Is there a gap in a qubit chain with the move 0100 ↔ 0110?

Each site of an infinite chain has the states |0⟩, |1⟩, and H = Σhᵢ, where hᵢ acts on 4 consecutive sites as P₁ + 2P₂, with orthogonal projectors on
P₁: 3|0100⟩ − |0110⟩
P₂: |1011⟩
Bound Δ, the infimum of the positive spectrum over all finite defects and domain walls between zero-energy states.

All bounds are rounded outwards (lower ones down, upper ones up). The percentage width comes from the printed bounds.

Up to period 3, the repeating patterns on which no term acts are 0, 1 and 01.

Upper bounds. H maps a finite defect in such patterns only to other shapes and positions of it, and any positive level among these is at least Δ. A search of thousands of defects for low levels gave these examples:
- …000 1 000… and …000 11 000… form a closed class, which stays in place. On it 10H = [[9,−3], [−3,1]]. Here there is 1 zero mode, and the next level is 1.
- …111 01 000… and …111 011 000… form a closed class, which stays in place. On it 10H = [[9,−3], [−3,21]]. Here the lowest level is (15 − 3√5)/10 ≤ 0.8292.
- …000 1001 000…, …000 1101 000…, …000 10011 000… and …000 11011 000… form a closed class, which stays in place. On it 10H = [[18,−3,−3,0], [−3,10,0,−3], [−3,0,10,−3], [0,−3,−3,22]]. Here the lowest level is at most 0.713290, a root of 25x³ − 125x² + 190x − 81.

On 5 sites, h₁+h₂ splits the strings on which it acts into connected classes:
00100 00110 (and 2 more with this spectrum): [[9,−3], [−3,1]]/10, eigenvalues 0, 1
01011 (and 2 more with this spectrum): 2
10100 10110: [[9,−3], [−3,21]]/10, characteristic polynomial 5x² − 15x + 9, eigenvalues (15 − 3√5)/10, (15 + 3√5)/10

On 7 sites, h₁+h₂+h₃+h₄ has these classes:
0000100 0000110 (and 14 more with this spectrum): [[9,−3], [−3,1]]/10, eigenvalues 0, 1
0001011 (and 16 more with this spectrum): 2
0010011 0011011 (and 11 more with this spectrum): [[9,−3], [−3,21]]/10, characteristic polynomial 5x² − 15x + 9, eigenvalues (15 − 3√5)/10, (15 + 3√5)/10
0100100 0100110 0110100 0110110: [[18,−3,−3,0], [−3,10,0,−3], [−3,0,10,−3], [0,−3,−3,22]]/10, characteristic polynomial (x − 1)(25x³ − 125x² + 190x − 81), eigenvalues 0.713, 1, 1.92, 2.37
1010011 1011011: [[9,−3], [−3,41]]/10, characteristic polynomial 5x² − 25x + 18, eigenvalues (25 − √265)/10, (25 + √265)/10

A short certificate, checked exactly, is M = {h₁,h₂} + {h₂,h₄} + {h₁,h₄} + ΣᵢΣ_P aᵢ(P) g(P) Pᵢ ≥ 0, where h = Σg(P) P:
projector | g | a₁, a₂, a₃, a₄ | g − Σa
P₁ | 1 | 0.01, 0.31, 0.01, 0.01 | 0.66
P₂ | 2 | 0.65, 0.01, 0.01, 0.67 | 0.66
The anticommutators have total weight 1 at each distance up to 3, as in H², and farther terms commute and have products ≥ 0. So the translates of M add up to at most H² − 0.66H, and Δ ≥ 0.66. On each class of connected states on which a term acts, M is
0000100 0000110 (and 11 more with this spectrum): [[9,−3], [−3,1]]/1000, eigenvalues 0, 1/100
0001011 (and 5 more with this spectrum): 67/50
0010000 0011000 (and 2 more with this spectrum): [[279,−93], [−93,31]]/1000, eigenvalues 0, 31/100
0010011 0011011: [[279,−693], [−693,1771]]/1000, eigenvalues 0.00678, 2.04
0010100 0010110 (and 7 more with this spectrum): [[9,−3], [−3,21]]/1000, characteristic polynomial 50000x² − 1500x + 9, eigenvalues (15 − 3√5)/1000, (15 + 3√5)/1000
0010111 (and 6 more with this spectrum): 1/50
0100100 0100110 0110100 0110110: [[1638,−543,−543,180], [−543,190,180,−63], [−543,180,190,−63], [180,−63,−63,42]]/1000, eigenvalues 0.00715, 1/100, 0.0226, 2.02
1010000 1011000 (and 2 more with this spectrum): [[279,−693], [−693,1731]]/1000, characteristic polynomial 10000x² − 20100x + 27, eigenvalues 0.00134, 2.01
1010011 1011011: [[279,−1293], [−1293,11471]]/1000, eigenvalues 0.132, 11.6
1011100 (and 3 more with this spectrum): 13/10

Lower bounds. Let εₘ be the least nonzero level of m consecutive terms with open ends. Terms more than 3 apart commute, so their products are ≥ 0, and ‖h‖ ≤ 2. Squaring the block and adding its translates, as Knabe did, then gives Δ ≥ (mεₘ − 3² × 2)/(m − 3), which no length below makes positive. More flexibly, a semidefinite program makes Σᵢⱼhᵢhⱼ/(m − |i − j|) − γΣhᵢ/m + Y⊗1 − 1⊗Y ≥ 0 on the block, where Y acts on the excited states of m − 1 terms, within each class of strings that they connect. Over all translates Y cancels and only distant products are missing, so H² ≥ γH and Δ ≥ γ.
m | largest matrix | εₘ ≥ | in the class of | unknowns in Y | γ | seconds
4 | 4 | 0.7132 | 0100100 | 29 | 0.693 | 0.2
5 | 4 | 0.7132 | 00100100 | 81 | 0.7046 | 0.5
6 | 4 | 0.7132 | 000100100 | 207 | 0.7051 | 1
7 | 8 | 0.7132 | 0000100100 | 502 | 0.713289 | 2
8 | 8 | 0.7132 | 00000100100 | – | not run | 0.1
9 | 8 | 0.7132 | 000000100100 | – | not run | 0.2

What mattered at m = 7. Each version of that inequality is limited by a worst block state (uncertified), whose products at distance 0, 1, … add up to about the best γ, in units of its energy. With Y = 0 it has 15, 9, 20, 24, 13, 13, 6% of its energy on successive terms (averaged over degenerate states), whereas Y forces equal shares.
version | % of its energy in the leading parts of h | products by distance | γ
Y = 0 | P₁: 77, P₂: 23 | 1.234, −0.274, −0.393, 0.006, ≈0, ≈0, ≈0 | 0.572
no products beyond distance 3 | P₁: 81, P₂: 19 | 1.185, −0.238, −0.238, 0.005 | 0.713289
full | P₁: 81, P₂: 19 | 1.185, −0.238, −0.238, 0.005, ≈0, ≈0, ≈0 | 0.713289

So 0.713289 ≤ Δ ≤ 0.713290, a width of under 0.001% of the upper bound.